Bounding H² instead of H: six Pauli strings on three qubits

Each site has a spin ½ with Pauli matrices X, Y, Z, and a string is a product of these. Enclose the lowest eigenvalue E₀ of
  (a) H = 2Z₁ + 2X₁Z₂ − 2Z₁Z₃ + 3X₂X₃ − 2Z₂Z₃ − 2Z₁Z₂Y₃
  (b) H = −2Z₁ + X₁Z₂ − 2Z₁Z₃ + X₂X₃ − 2Z₂Z₃ − Z₁Z₂Y₃
  (c) H = 3Z₁ + 3X₁Z₂ + 2Z₁Z₃ − 3X₂X₃ − 3Z₂Z₃ − 2Z₁Z₂Y₃

Bounds are rounded outwards (lower ones down, upper ones up). Percentages come from the rounded numbers as printed.

(a) A sum Σ aP of mutually anticommuting strings squares to Σ a², so it is at least −√(Σ a²). Splitting the terms into such groups,
  2X₁Z₂ + 3X₂X₃ − 2Z₁Z₃ ≥ −√(4 + 9 + 4) = −√17
  −2Z₂Z₃ − 2Z₁Z₂Y₃ ≥ −√(4 + 4) = −2√2
  2Z₁ ≥ −2
and E₀ ≥ −2 − 2√2 − √17 ≥ −8.9516.

In H², only commuting pairs leave cross terms:
  2(2Z₁)(−2Z₁Z₃) = −8Z₃
  2(2Z₁)(3X₂X₃) = 12Z₁X₂X₃
  2(2Z₁)(−2Z₂Z₃) = −8Z₁Z₂Z₃
  2(2Z₁)(−2Z₁Z₂Y₃) = −8Z₂Y₃
  2(2X₁Z₂)(−2Z₂Z₃) = −8X₁Z₃
  2(−2Z₁Z₃)(−2Z₂Z₃) = 8Z₁Z₂
  2(3X₂X₃)(−2Z₂Z₃) = 12Y₂Y₃
  2(3X₂X₃)(−2Z₁Z₂Y₃) = −12Z₁Y₂Z₃
So H² = 29 − 8Z₃ + 12Z₁X₂X₃ − 8Z₁Z₂Z₃ − 8Z₂Y₃ − 8X₁Z₃ + 8Z₁Z₂ + 12Y₂Y₃ − 12Z₁Y₂Z₃.

Grouping again,
  8Z₁Z₂ − 8X₁Z₃ − 12Z₁Y₂Z₃ + 12Y₂Y₃ ≤ √(64 + 64 + 144 + 144) = 4√26
  12Z₁X₂X₃ − 8Z₃ ≤ √(144 + 64) = 4√13
  −8Z₁Z₂Z₃ − 8Z₂Y₃ ≤ √(64 + 64) = 8√2
Thus H² ≤ 29 + 8√2 + 4√13 + 4√26 and E₀ ≥ −8.6679.

For an upper bound, take the state (unnormalized, with Z = 1 on ↑):
  |↑↑↑⟩ + |↑↓↓⟩ − 4|↓↑↑⟩ + 2i|↓↑↓⟩ − 2i|↓↓↑⟩ + 7|↓↓↓⟩ on sites 1, 2 and 3, with ⟨Z₁⟩ = −71/75, ⟨X₁Z₂⟩ = −22/75, ⟨Z₁Z₃⟩ = 11/25, ⟨X₂X₃⟩ = −62/75, ⟨Z₂Z₃⟩ = 59/75, ⟨Z₁Z₂Y₃⟩ = 44/75
This gives ⟨H⟩ = 2·(−71/75) + 2·(−22/75) − 2·(11/25) + 3·(−62/75) − 2·(59/75) − 2·(44/75) = −644/75 ≤ −8.5866.

Hence −8.6679 ≤ E₀ ≤ −8.5866, a gap of 0.95% of the trial energy's depth below the spectrum's mean (at 0). Numerically (uncertified) E₀ ≈ −8.6050, so the lower bound has 77% of the slack.

(b) Grouping the terms,
  X₁Z₂ + X₂X₃ − 2Z₁Z₃ ≥ −√(1 + 1 + 4) = −√6
  −2Z₂Z₃ − Z₁Z₂Y₃ ≥ −√(4 + 1) = −√5
  −2Z₁ ≥ −2
and E₀ ≥ −2 − √5 − √6 ≥ −6.6856.

The cross terms are
  2(−2Z₁)(−2Z₁Z₃) = 8Z₃
  2(−2Z₁)(X₂X₃) = −4Z₁X₂X₃
  2(−2Z₁)(−2Z₂Z₃) = 8Z₁Z₂Z₃
  2(−2Z₁)(−Z₁Z₂Y₃) = 4Z₂Y₃
  2(X₁Z₂)(−2Z₂Z₃) = −4X₁Z₃
  2(−2Z₁Z₃)(−2Z₂Z₃) = 8Z₁Z₂
  2(X₂X₃)(−2Z₂Z₃) = 4Y₂Y₃
  2(X₂X₃)(−Z₁Z₂Y₃) = −2Z₁Y₂Z₃
So H² = 15 + 8Z₃ − 4Z₁X₂X₃ + 8Z₁Z₂Z₃ + 4Z₂Y₃ − 4X₁Z₃ + 8Z₁Z₂ + 4Y₂Y₃ − 2Z₁Y₂Z₃.

Grouping again,
  8Z₁Z₂ − 4X₁Z₃ − 2Z₁Y₂Z₃ + 4Y₂Y₃ ≤ √(64 + 16 + 4 + 16) = 10
  −4Z₁X₂X₃ + 8Z₃ ≤ √(16 + 64) = 4√5
  8Z₁Z₂Z₃ + 4Z₂Y₃ ≤ √(64 + 16) = 4√5
Thus H² ≤ 25 + 8√5 and E₀ ≥ −6.549.

For an upper bound, take the state:
  7|↑↑↑⟩ + i|↑↑↓⟩ − i|↑↓↑⟩ − 2|↑↓↓⟩ − |↓↑↑⟩ on sites 1, 2 and 3, with ⟨Z₁⟩ = 27/28, ⟨X₁Z₂⟩ = −1/4, ⟨Z₁Z₃⟩ = 11/14, ⟨X₂X₃⟩ = −15/28, ⟨Z₂Z₃⟩ = 13/14, ⟨Z₁Z₂Y₃⟩ = 9/28
This gives ⟨H⟩ = −2·(27/28) − 1/4 − 2·(11/14) − 15/28 − 2·(13/14) − 9/28 = −181/28 ≤ −6.4642.

Hence −6.549 ≤ E₀ ≤ −6.4642, a gap of 1.3% of the trial energy's depth below the spectrum's mean (at 0). Numerically E₀ ≈ −6.4901, so the lower bound has 69% of the slack.

(c) Grouping the terms,
  3X₁Z₂ − 3X₂X₃ + 2Z₁Z₃ ≥ −√(9 + 9 + 4) = −√22
  −3Z₂Z₃ − 2Z₁Z₂Y₃ ≥ −√(9 + 4) = −√13
  3Z₁ ≥ −3
and E₀ ≥ −3 − √13 − √22 ≥ −11.2960.

The cross terms are
  2(3Z₁)(2Z₁Z₃) = 12Z₃
  2(3Z₁)(−3X₂X₃) = −18Z₁X₂X₃
  2(3Z₁)(−3Z₂Z₃) = −18Z₁Z₂Z₃
  2(3Z₁)(−2Z₁Z₂Y₃) = −12Z₂Y₃
  2(3X₁Z₂)(−3Z₂Z₃) = −18X₁Z₃
  2(2Z₁Z₃)(−3Z₂Z₃) = −12Z₁Z₂
  2(−3X₂X₃)(−3Z₂Z₃) = −18Y₂Y₃
  2(−3X₂X₃)(−2Z₁Z₂Y₃) = 12Z₁Y₂Z₃
So H² = 44 + 12Z₃ − 18Z₁X₂X₃ − 18Z₁Z₂Z₃ − 12Z₂Y₃ − 18X₁Z₃ − 12Z₁Z₂ − 18Y₂Y₃ + 12Z₁Y₂Z₃.

Grouping again,
  −12Z₁Z₂ − 18X₁Z₃ + 12Z₁Y₂Z₃ − 18Y₂Y₃ ≤ √(144 + 324 + 144 + 324) = 6√26
  −18Z₁X₂X₃ + 12Z₃ ≤ √(324 + 144) = 6√13
  −18Z₁Z₂Z₃ − 12Z₂Y₃ ≤ √(324 + 144) = 6√13
Thus H² ≤ 44 + 12√13 + 6√26 and E₀ ≥ −10.8564.

For an upper bound, take the state:
  |↑↑↑⟩ − |↑↓↓⟩ − 5|↓↑↑⟩ + i|↓↑↓⟩ + i|↓↓↑⟩ − 3|↓↓↓⟩ on sites 1, 2 and 3, with ⟨Z₁⟩ = −17/19, ⟨X₁Z₂⟩ = ⟨Z₁Z₃⟩ = −8/19, ⟨X₂X₃⟩ = 15/19, ⟨Z₂Z₃⟩ = 17/19, ⟨Z₁Z₂Y₃⟩ = 8/19
This gives ⟨H⟩ = 3·(−17/19) + 3·(−8/19) + 2·(−8/19) − 3·(15/19) − 3·(17/19) − 2·(8/19) = −203/19 ≤ −10.6842.

Hence −10.8564 ≤ E₀ ≤ −10.6842, a gap of 1.6% of the trial energy's depth below the spectrum's mean (at 0). Numerically E₀ ≈ −10.7184, so the lower bound has 80% of the slack.